Casimir bounds for Mn₁₁ as an 11-site fragment of the body-centred cubic lattice

Sites 1, 2, 3, 6, 10, 11 are Mn⁴⁺ (s = 3/2); sites 4, 5, 7, 8, 9 are Mn³⁺ (s = 2). H = Σ J Sᵢ·Sⱼ over 16 bonds (model values, cm⁻¹):
J = 20 on 1–3, 1–4, 1–5, 2–4, 2–5, 3–6, 3–7, 6–8, 6–9, 7–10, 8–11, 9–11
J = 12 on 4–7, 5–7, 7–8, 7–9
Bound E₀, the lowest of its 1.3×10⁷ energies, by splitting H into solvable pieces.

Bounds are rounded outwards (lower ones down, upper ones up). Gaps, the slack and its shares come from the printed numbers.

If H is a sum of pieces, E₀ is at least the sum of their lowest eigenvalues. S(A) sums the spins on the sites A, so S(A)² = Σ s(s+1) + 2Σ Sᵢ·Sⱼ. Two such spins of sizes a and b, coupled to c (written a ⊗ b → c), have S(A)·S(B) = [c(c+1) − a(a+1) − b(b+1)]/2. Images are under the 8 symmetries generated by (8 9), (4 5) and (1 6)(2 11)(4 8)(5 9).

Minimizing each bond, E₀ ≥ −2×20×(3/2)×(3/2 + 1) − 10×20×(3/2)×(2 + 1) − 4×12×2×(2 + 1) = −1338. That would need S₇·S(3,4,5,8,9,10) = −2×4.5 − 4×6 = −33, below its minimum −24.

A star is a site with some of its neighbours. A linear program shares the couplings among stars:
  12 S₇·S(3,4,5,8,9,10) ≥ −12×2×(11 + 1) = −288
  20 S₁·S(3,4,5) ≥ −20×(3/2)×(11/2 + 1) = −195; likewise S₆·S(3,8,9)
  20 S₂·S(4,5) ≥ −20×(3/2)×(4 + 1) = −150; likewise S₁₁·S(8,9)
  8 S₇·S(3,10) ≥ −8×2×(3 + 1) = −64
Pairs in several pieces get their full J: 12 + 8 = 20 on 3–7, 7–10 (and pairs equivalent by symmetry). So E₀ ≥ −288 − 2×195 − 2×150 − 64 = −1042. Bicliques such as S(1,7)·S(3,4,5) gain nothing.

Any state's mean energy bounds E₀ from above. A collinear state with 3, 4, 5, 8, 9, 10 down satisfies every bond and gives −10×60 − 4×48 − 2×45 = −882. In a coupled state Sᵢ acts as gᵢS(A) (projection theorem), with g = 1 at first. Joining A to B adds the energy K times the product S(A)·S(B), where K = Σ J gᵢgⱼ over the bonds between them:
  Align S(4,5) to 4: g = 1/2.
  Align S(8,9) to 4: g = 1/2.
  S₂ with S(4,5), 3/2 ⊗ 4 → 5/2: product (8.75 − 3.75 − 20)/2 = −7.5, K = 2×20×(1/2) = 20, energy −150; g scales by (3.75 − 7.5)/8.75 = −3/7 and 10/7.
  S(2,4,5) with S₃, 5/2 ⊗ 3/2 → 4: product (20 − 8.75 − 3.75)/2 = 3.75, K = 0, energy 0; g scales by (8.75 + 3.75)/20 = 5/8 and 3/8.
  S(8,9) with S₁₁, 4 ⊗ 3/2 → 5/2: product (8.75 − 20 − 3.75)/2 = −7.5, K = 2×20×(1/2) = 20, energy −150; g scales by (20 − 7.5)/8.75 = 10/7 and −3/7.
  S₁ with S(2,3,4,5), 3/2 ⊗ 4 → 5/2: product (8.75 − 3.75 − 20)/2 = −7.5, K = 20×(3/8) + 2×20×(25/56) = 355/14, energy −5325/28; g scales by (3.75 − 7.5)/8.75 = −3/7 and 10/7.
  S(1…5) with S(8,9,11), 5/2 ⊗ 5/2 → 5: product (30 − 8.75 − 8.75)/2 = 6.25, K = 0, energy 0; g scales by 1/2 and 1/2.
  S(1…5,8,9,11) with S₆, 5 ⊗ 3/2 → 7/2: product (15.75 − 30 − 3.75)/2 = −9, K = 20×(15/56) + 2×20×(5/14) = 275/14, energy −2475/14; g scales by (30 − 9)/15.75 = 4/3 and −1/3.
  S(1…6,8,9,11) with S₁₀, 7/2 ⊗ 3/2 → 5: product (30 − 15.75 − 3.75)/2 = 5.25, K = 0, energy 0; g scales by (15.75 + 5.25)/30 = 7/10 and 3/10.
  S(1…6,8,9,10,11) with S₇, 5 ⊗ 2 → 3: product (12 − 30 − 6)/2 = −12, K = 20×(1/4) + 2×12×(25/84) + 2×12×(1/3) + 20×(3/10) = 183/7, energy −2196/7.
So E₀ ≤ −2×150 − 5325/28 − 2475/14 − 2196/7 = −27459/28, with S = 3.

method | certified E₀ | relative gap to −1008.3
16 bonds | ≥ −1338.0 | 33%
+ 87 stars | ≥ −1042.0 | 3.3%
+ 14 bicliques | ≥ −1042.0 | 3.3%
+ mixtures of S(A)², S(B)², S(A)·S(B) on pairs, ≤ 6 connected sites, stars or bicliques (0.3 s) | ≥ −1042.0 | 3.3%
SDP, ⟨O†O⟩ ≥ 0 for O linear in the spins (22 moments, <0.1 s) | ≥ −1386.7 | 38%
SDP, O quadratic (448 moments, 0.4 s) | ≥ −1009.6 | 0.13%
collinear | ≤ −882.0 | 13%
coupled | ≤ −980.6 | 2.7%
matrix-product state (80 multiplets kept, S = 3, 2 s) | ≤ −1008.3 | 0

Uncertified ⟨Sᵢ·Sⱼ⟩, averaged over images, in the matrix-product state (coupled state in brackets): −2.52 (−2.61) on 1–3, −3.52 (−3.28) on 1–4, −3.67 (−3.75) on 2–4, −3.35 (−3.00) on 3–7, −4.07 (−3.79) on 4–7, −3.47 (−3.60) on 7–10. The last split's slack, −1008.3 + 1042 = 33.7, divides among its pieces by how far their means in that state (from unrounded correlations) exceed their minima:
piece | mean | minimum | share with images
12 S₇·S(3,4,5,8,9,10) | −277.4 | −288 | 31%
8 S₇·S(3,10) | −54.6 | −64 | 28%
20 S₁·S(3,4,5) | −191.2 | −195 | 23%
20 S₂·S(4,5) | −147.0 | −150 | 18%